Two bosons in a double well, in one dimension

Two bosons (ħ = m = 1) move in the continuum on the whole line, in the potential v(x) = −2/cosh²(x + 1.25) − 3/cosh²(x − 1.25). They have the Gaussian repulsion w(r) = 2 exp(−4r²). E is the lowest level, and E′ the second level.

Bounds, including those on v, orbital energies and Onsager's cost, are rounded outwards (lower ones down, upper ones up). Gaps come from the printed numbers.

Cutting the line at ±12 with Neumann conditions can only lower E, and v ≥ −0.001 outside. With one or two particles out there, their repulsion dropped and the rest bounded as below, the energy is at least −2.117 − 0.001 = −2.118 or −2 × 0.001 = −0.002. So a lower bound for |x| < 12 holds on the whole line, up to −2.118.

Inside the cuts, orbitals 1 to 4 have energies of at least −2.117, −1.365, −0.577, −0.058. Dropping w gives E ≥ −2 × 2.117 = −4.234.

Onsager: w is positive definite, so the two particles with countercharges 0.2 and 0.6 at −1.25 and 1.25 have energy ≥ 0, self-terms included. In place of their repulsion, v gains 0.2w(|x + 1.25|) + 0.6w(|x − 1.25|), at a cost of ½(2 + 0.2² + 0.6²)w(0) + 0.12w(2.5) ≤ 2.401. The new levels inside the cuts give E ≥ −2 × 1.586 − 2.401 = −5.573, worse than dropping w.

A preliminary trial state gives E ≤ −3.67. Bazley's inequality w ≥ P[P(w + c)⁻¹P]⁻¹P − c holds for any projection P and shift c > 0. If P keeps the orbital products with energy under the cutoff −3.67 + c, all others stay at or above −3.67, and a finite matrix gives the bound. For the orbitals (1,1) alone, ⟨w⟩ ≈ 0.747 would become 1/0.8940 − 0.7 ≈ 0.419 at c = 0.7. The cutoff −2.97 keeps (1,1) and (1,2), where 1/(w + 0.7) ≈ [[0.894, −0.140], [−0.140, 1.268]]. From unrounded entries and orbital energies, H becomes [[−3.7943, 0.1253], [0.1253, −3.3784]], which gives −3.830. The best trial state's main configurations in the first eight orbitals have these uncertified weights.
orbitals | energy | in that matrix's lowest state | in the best trial state
(1,1) | −2 × 2.117 = −4.234 | 0.9282 | 0.7662
(1,2) | −2.117 − 1.365 = −3.482 | 0.0718 | 0.2011
(2,2) | −2 × 1.365 = −2.730 | left out | 0.0093
(1,3) | −2.117 − 0.577 = −2.694 | left out | 0.0059
(1,4) | −2.117 − 0.058 = −2.175 | left out | 0.0041
(3,3) | −2 × 0.577 = −1.154 | left out | 0.0034
(2,3) | −1.365 − 0.577 = −1.942 | left out | 0.0021
all others | – | under 0.0005 | 0.0079

Rayleigh–Ritz with walls at ±12 gives upper bounds, and gaps are relative to w's effect, 0.544.
c | cutoff | Neumann states | lower | upper | gap | time
0.7 | −2.97 | 2 | −3.83 | −3.60 | 42% | 40 ms
1.5 | −2.17 | 5 | −3.75 | −3.64 | 20% | 40 ms
3 | −0.67 | 26 | −3.710 | −3.668 | 7.7% | 40 ms
5 | 1.33 | 112 | −3.697 | −3.679 | 3.3% | 60 ms
10 | 6.33 | 353 | −3.6908 | −3.6871 | 0.68% | 0.17 s
30 | 26.33 | 1291 | −3.689635 | −3.689578 | 0.010% | 2.7 s
At the fixed cutoff 6.33, c = 0.5 gives −3.7306, c = 5 gives −3.6941, c = 10 gives −3.6908 and c = 11 gives only the omitted states' 6.33 − 11 = −4.67. Altogether −3.689635 ≤ E ≤ −3.689578.

The same method encloses the other states.
state | bound without w (inside the cuts) | main orbitals and weight | lower | upper | minus E
second level | −3.482 | (1,2), 75% | −3.247836 | −3.247773 | [0.441742, 0.441862]
third level | −2.730 | (1,3), 82% | −2.348159 | −2.348124 | [1.341419, 1.341511]

Other repulsions give:
w | E | E′ − E
0.2 exp(−4r²) | [−4.15944, −4.15939] | [0.69973, 0.69980]
0.5 exp(−4r²) | [−4.05666, −4.05644] | [0.62755, 0.62784]
exp(−4r²) | [−3.90536, −3.90473] | [0.52815, 0.52905]
3 exp(−4r²) | [−3.57935, −3.57846] | [0.48856, 0.49165]